Binary alloy on the hcp lattice, with V₁, V₁′, V₃, V₄ and V₄′

The infinite hcp lattice consists of the integer points (x, y, z) with x − y ≡ 0 mod 3 for even z and x − y ≡ 1 mod 3 for odd z, with metric R² = x² + xy + y² + 2z². Each site has an occupation n = 0 or 1, and H = Σ V nᵢnⱼ, counting each pair once, with couplings labelled by symmetry class. A solute atom has n = 1, and a host atom n = 0.

class | R² | example | pairs per site
1 | 3 | (0,0,0) to (1,1,0), Δz = 0 | 3
1′ | 3 | (0,0,0) to (1,0,1), Δz = ±1 | 3
3 | 8 | (0,0,0) to (0,0,2) | 1
4 | 9 | (0,0,0) to (2,1,1), Δz = ±1 | 6
4′ | 9 | (0,0,0) to (3,0,0), Δz = 0 | 3

Bound the least energy per site E₀ at each concentration θ from 0 to 1/3, for (V₁, V₁′, V₃, V₄, V₄′) = (12, 10, 1, 5, −2).

With spatial averages θ = ⟨n⟩ and P = ⟨nᵢnⱼ⟩, the energy per site is E = 3V₁P₁ + 3V₁′P₁′ + V₃P₃ + 6V₄P₄ + 3V₄′P₄′. An inequality that holds in every state of a small cluster can be averaged over all the cluster's symmetry images. That makes it a linear constraint on these moments in any configuration, periodic or not. Below, a, b, c, … are the values on a cluster's sites, in order, and brackets give the classes of their pairs. Coexisting domains of two structures attain the chord between their points (θ, E). Kanamori's method proves a chord to be E₀ by writing E minus the chord as a sum of nonnegative terms.

For (12, 10, 1, 5, −2), E = 36P₁ + 30P₁′ + P₃ + 30P₄ − 6P₄′. A search of periodic cells suggests these structures, with moments (θ, P₁, P₁′, P₃, P₄, P₄′):
I: the pure host; (0, 0, 0, 0, 0, 0); E = 0
II: solute atoms only where 2x − z ≡ 1 mod 6 (6-site cell, space group R32); (1/6, 0, 0, 0, 0, 1/6); E = −1
III: solute atoms only at (0,0,0), (0,2,1), with periods (0,0,2), (2,2,0), (−2,4,0) (8-site cell, D0₁₉ order); (1/4, 0, 0, 1/4, 0, 0); E = 1/4
IV: solute atoms only where 2x − z ≡ 0, 2 mod 6 (6-site cell, space group R32); (1/3, 1/6, 0, 1/6, 0, 1/3); E = 25/6

On the pair a (0,0,0), b (3,0,0) [in class 4′], L₁ = ⟨a(1−b)⟩ = θ − P₄′ ≥ 0.
Chord I–II is exact, as E + 6θ = 6L₁ + 36P₁ + 30P₁′ + P₃ + 30P₄ ≥ 0.
On the 7-site cluster a (0,0,0), b (1,1,0), c (−1,2,0), d (0,3,0), e (1,0,1), f (−1,1,1), g (0,2,1) [ab, ac, bc, bd, cd, ef, eg, fg in class 1; ae, af, be, bg, cf, cg, dg in 1′; ag, bf, ce in a further class 2, with R² = 6; de, df in 4; ad in 4′], the integer N = b+c+2d+e+f+2g−a has ⟨N⟩ = 7θ and ⟨N²⟩ = 13θ + 16P₁ + 16P₁′ + 8P₄ − 4P₄′, so (N−1)(N−2) ≥ 0 gives L₂ = 1 − 4θ + 8P₁ + 8P₁′ + 4P₄ − 2P₄′ ≥ 0.
On a (0,0,0), b (1,1,0), c (−1,2,0), d (0,−1,1), e (1,0,1), f (−1,1,1), g (0,2,1), k (0,0,2), l (1,1,2), m (−1,2,2), add these lines, whose means follow the arrows:
  2g − (a + b + c + k + l + m) − 2(d + e + f) → −10θ
  2(de + df + ef) + ab + ac + bc + kl + km + lm → 12P₁
  3(ad + dk) + ae + af + be + cf + ek + el + fk + fm → 14P₁′
  2ak → 2P₃
  bd + cd + dl + dm → 4P₄
  −2dg → −2P₄′
  bf + ce + em + fl − 2(ag + gk) → 0, in class 2
Over 2¹⁰ states the least sum is −2, so L₃ = 1 − 5θ + 6P₁ + 7P₁′ + P₃ + 2P₄ − P₄′ ≥ 0.
Chord II–III is exact, as E − (15θ − 7/2) = (5/2)L₂ + L₃ + 10P₁ + 3P₁′ + 18P₄ ≥ 0.
On the rhombus a (0,0,0), b (1,1,0), c (0,−1,1), d (1,0,1) [ab, cd in 1; ac, ad, bd in 1′; bc in 4], N = a+b+c+d has ⟨N⟩ = 4θ and ⟨N²⟩ = 4θ + 4P₁ + 6P₁′ + 2P₄, so (N−1)(N−2) ≥ 0 gives L₄ = 1 − 4θ + 2P₁ + 3P₁′ + P₄ ≥ 0.
On a (1,0,−1), b (1,1,0), c (2,2,0), d (0,3,0), e (1,0,1) [bc, bd, cd in 1; ab, be in 1′; ae in 3; ac, ad, ce, de in 4], N = a+b+c+d+e has ⟨N⟩ = 5θ and ⟨N²⟩ = 5θ + 6P₁ + 4P₁′ + 2P₃ + 8P₄, so (N−1)(N−2) ≥ 0 gives L₅ = 1 − 5θ + 3P₁ + 2P₁′ + P₃ + 4P₄ ≥ 0.
On the triangular bipyramid a (1,0,−1), b (2,−1,0), c (0,0,0), d (1,1,0), e (1,0,1) [bc, bd, cd in 1; ab, ac, ad, be, ce, de in 1′; ae in 3], N = a+b+c+d+e has ⟨N⟩ = 5θ and ⟨N²⟩ = 5θ + 6P₁ + 12P₁′ + 2P₃, so (N−1)(N−2) ≥ 0 gives L₆ = 1 − 5θ + 3P₁ + 6P₁′ + P₃ ≥ 0.
On a (0,0,0), b (−2,1,0), c (0,3,0), d (1,0,1), e (−1,1,1), f (0,2,1), add:
  −(b + d + e + f) → −4θ
  ab + de + df + ef → 4P₁
  be + cf → 2P₁′
  bd + bf + cd + ce → 4P₄
  −ac → −P₄′
Over 2⁶ states the least sum is −1, so L₇ = 1 − 4θ + 4P₁ + 2P₁′ + 4P₄ − P₄′ ≥ 0.
Chord III–IV is exact, as E − (47θ − 23/2) = (9/2)L₄ + (3/8)L₅ + (5/8)L₆ + 6L₇ ≥ 0.

The formation energies E − 91θ are −97/6 (II), −45/2 (III) and −157/6 (IV). A linear program at fixed θ also bounds E₀, starting from the range that the one-site moment leaves each term alone (Fréchet's inequalities). The table gives its bound at the θ of II, III and IV as larger clusters are admitted, and the worst gap there, relative to the 107/18 by which IV beats a random arrangement with the same θ, which has E = 91/9.

θ | 1/6 | 1/4 | 1/3 | gap
each term alone (Fréchet) | −1 | −3/2 | −2 | 104%
plus L on ≤ 4 sites | −1 | −3/2 | 4/3 | 48%
plus L on ≤ 5 sites | −1 | −5/4 | 7/3 | 31%
plus L on ≤ 6 sites | −1 | 1/4 | 25/6 | 0
plus L on ≤ 7 sites | −1 | 1/4 | 25/6 | 0
plus L on ≤ 10 sites | −1 | 1/4 | 25/6 | 0

The searches whose results were kept took 0.3 s, with candidate clusters and inequalities already listed.